Bounds on the spin states of a square of two-orbital ions with 12 electrons

The cluster has eight orbitals and 12 electrons, with model parameters in eV:
- ions A, B, C and D: orbitals a and b at ε = 0, with b raised by 0.5; U = 2.5, J = 0.5
Each atom has Σ εᵢnᵢ + U Σ nᵢ↑nᵢ↓, plus Kanamori's (U − 5J/2)nᵢnⱼ − 2J Sᵢ·Sⱼ + J(c†ᵢ↑c†ᵢ↓cⱼ↓cⱼ↑ + h.c.) for each pair of its orbitals. The hopping −t Σσ (c†ᵢσ cⱼσ + h.c.) has t = 0.8 for A(a)–B(a), B(a)–C(a), C(a)–D(a) and A(a)–D(a).

E(S) is this finite model's lowest energy with total spin S, measured from 22 eV, the rounded minimum without hopping. Which spin is lowest, and how much of the Hilbert space does a proof need?

Bounds are rounded outwards (lower ones down, upper ones up, after a tiny safety margin that can shift even round values). Differences and percentages come from the printed numbers.

Write n(s) for an atom with n electrons and spin s. The atomic multiplets used below are
- A, B, C and D: 1(1/2) at 0.5; 2(1) at 1.5; 2(0) at 2.293, 2.5 and 3.707; 3(1/2) at 5.5 and 6; 4(0) at 11

Sort the states of spin S into classes by the multiplet on each atom, merging classes that differ by a symmetry of the bond pattern. If a state's parts have lengths xₖ, then ⟨H⟩ ≥ Σ fₖxₖ² − 2Σ τₖₗxₖxₗ, where fₖ is class k's atomic energy and τₖₗ, for l < k, is the norm of the hopping between two classes. So this comparison matrix's lowest eigenvalue bounds E(S) from below. H also conserves the parity of the electron count in each of {A(a), B(a), C(a), D(a)}, A(b), B(b), C(b) and D(b), so each parity sector can have its own matrix, and E(S) is at least the least of their bounds. Numerically a lowest state lies in (even, even, odd, odd, even) for S = 0, (even, odd, even, even, odd) for S = 1 and (odd, odd, odd, even, odd) for S = 2. There the matrix has 10 classes for S = 0, 10 classes for S = 1 and three classes for S = 2.

class | A B C D | f | τ to earlier rows, S = 0 | τ to earlier rows, S = 1 | τ to earlier rows, S = 2 | x² at the bound, S = 1 | true weight
1 | 3(1/2) 3(1/2) 3(1/2) 3(1/2) | 0.5 | no such state | no such state | – | – | –
2 | 3(1/2) 3(1/2) 3(1/2) 3(1/2) | 1 | – | – | no such state | 0.292 | 0.358
3 | 4(0) 3(1/2) 2(1) 3(1/2) | 1.5 | no such state | no such state | – | – | –
4 | 4(0) 3(1/2) 3(1/2) 2(1) | 1.5 | no such state | no such state | 1.13 to 1, 1.13 to 3 | – | –
5 | 4(0) 3(1/2) 2(1) 3(1/2) | 2 | – | – | no such state | 0.180 | 0.179
6 | 4(0) 3(1/2) 3(1/2) 2(1) | 2 | 1.13 to 2, 1.20 to 5 | 1.13 to 2, 1.60 to 5 | no such state | 0.272 | 0.251
7 | 4(0) 3(1/2) 3(1/2) 2(0) | 2.293 | 0.612 to 2, 0.375 to 5 | 0.612 to 2, 0.375 to 5 | no such state | 0.022 | 0.031
8 | 4(0) 3(1/2) 2(0) 3(1/2) | 3 | 0.693 to 6, 0.216 to 7 | 0.693 to 6, 0.216 to 7 | no such state | 0.043 | 0.022
9 | 4(0) 3(1/2) 3(1/2) 2(0) | 3 | 1.13 to 2, 0.693 to 5, 1.20 to 8 | 0.800 to 2, 0.693 to 5, 1.20 to 8 | no such state | 0.063 | 0.028
10 | 4(0) 4(0) 2(1) 2(1) | 3 | 1.13 to 6 | 1.13 to 6 | no such state | 0.028 | 0.023
11 | 4(0) 3(1/2) 3(1/2) 2(0) | 3.707 | 1.48 to 2, 0.905 to 5, 0.523 to 8 | 1.48 to 2, 0.905 to 5, 0.523 to 8 | no such state | 0.066 | 0.085
12 | 4(0) 4(0) 2(1) 2(0) | 4 | no such state | 0.800 to 6, 0.800 to 9 | no such state | 0.020 | 0.010
13 | 4(0) 4(0) 2(0) 2(0) | 5 | 1.13 to 9 | no such state | no such state | – | –
14 | 4(0) 4(0) 3(1/2) 1(1/2) | 6 | 0.980 to 5, 0.566 to 8, 1.39 to 10, 0.800 to 13 | 0.980 to 5, 0.566 to 8, 1.13 to 10, 1.13 to 12 | no such state | 0.014 | 0.013

With their entries unrounded, the matrices' lowest eigenvalues are at least −1.2147, −1.3312 and −0.4698. Next, keep all states below a cut in f. Alone they give an upper bound. Keeping their coupling to the rest, whose own block is replaced by floors from its comparison matrix, gives a lower bound. For S = 1 the cuts keep 15, 192, 342 and 378 of 378 states. The last row is a verified diagonalization, and the others took 1.4 s in all.

method | E(0) | E(1) | E(2)
classes by charge alone | ≥ −3.4412 | ≥ −2.9186 | ≥ −1.6670
classes by multiplet | ≥ −1.2147 | ≥ −1.3312 | ≥ −0.4739
classes by multiplet and parity | ≥ −1.2147 | ≥ −1.3312 | ≥ −0.4739
cut at 1 eV | [−1.215, 0.001] | [−1.332, 0.001] | [−0.474, 0.001]
cut at 3 eV | [−1.215, −0.325] | [−0.899, −0.421] | [−0.4698, −0.4697]
cut at 6 eV | [−0.8815, −0.8011] | [−0.8852, −0.8062] | [−0.4698, −0.4697]
cut at 10 eV | [−0.8815, −0.8814] | [−0.8852, −0.8851] | [−0.4698, −0.4697]
all states | [−0.88143, −0.88142] | [−0.88511, −0.88510] | [−0.46976, −0.46975]

For S = 1 the multiplet bound in the sector shown misses the last row's upper end by 0.4461 eV, or 50% of |E(1)|, which measures the gain from hopping. Making the true state's couplings between classes all negative changes nothing, so the slack comes from its parts not attaining the norms and floors. The ground state is a triplet, and the singlet is 3.67 to 3.69 meV higher. Given its upper bound, the rows down to the cut at 6 eV already exclude the other spins shown.

With every hopping scaled, the bound by multiplet and parity and a numerical eigenvector give these brackets.

factor | E(0) | E(1) | E(2) | width/|E(1)|
0.25 | [−0.00001, 0.00001] | [−0.00001, 0.00001] | [−0.00001, 0.00001] | –
0.5 | [−0.00001, 0.00001] | [−0.00001, 0.00001] | [−0.00001, 0.00001] | –
1.5 | [−2.913, −2.345] | [−3.069, −2.347] | [−1.539, −1.225] | 31%
2 | [−5.192, −3.864] | [−5.085, −3.864] | [−2.635, −2.004] | 32%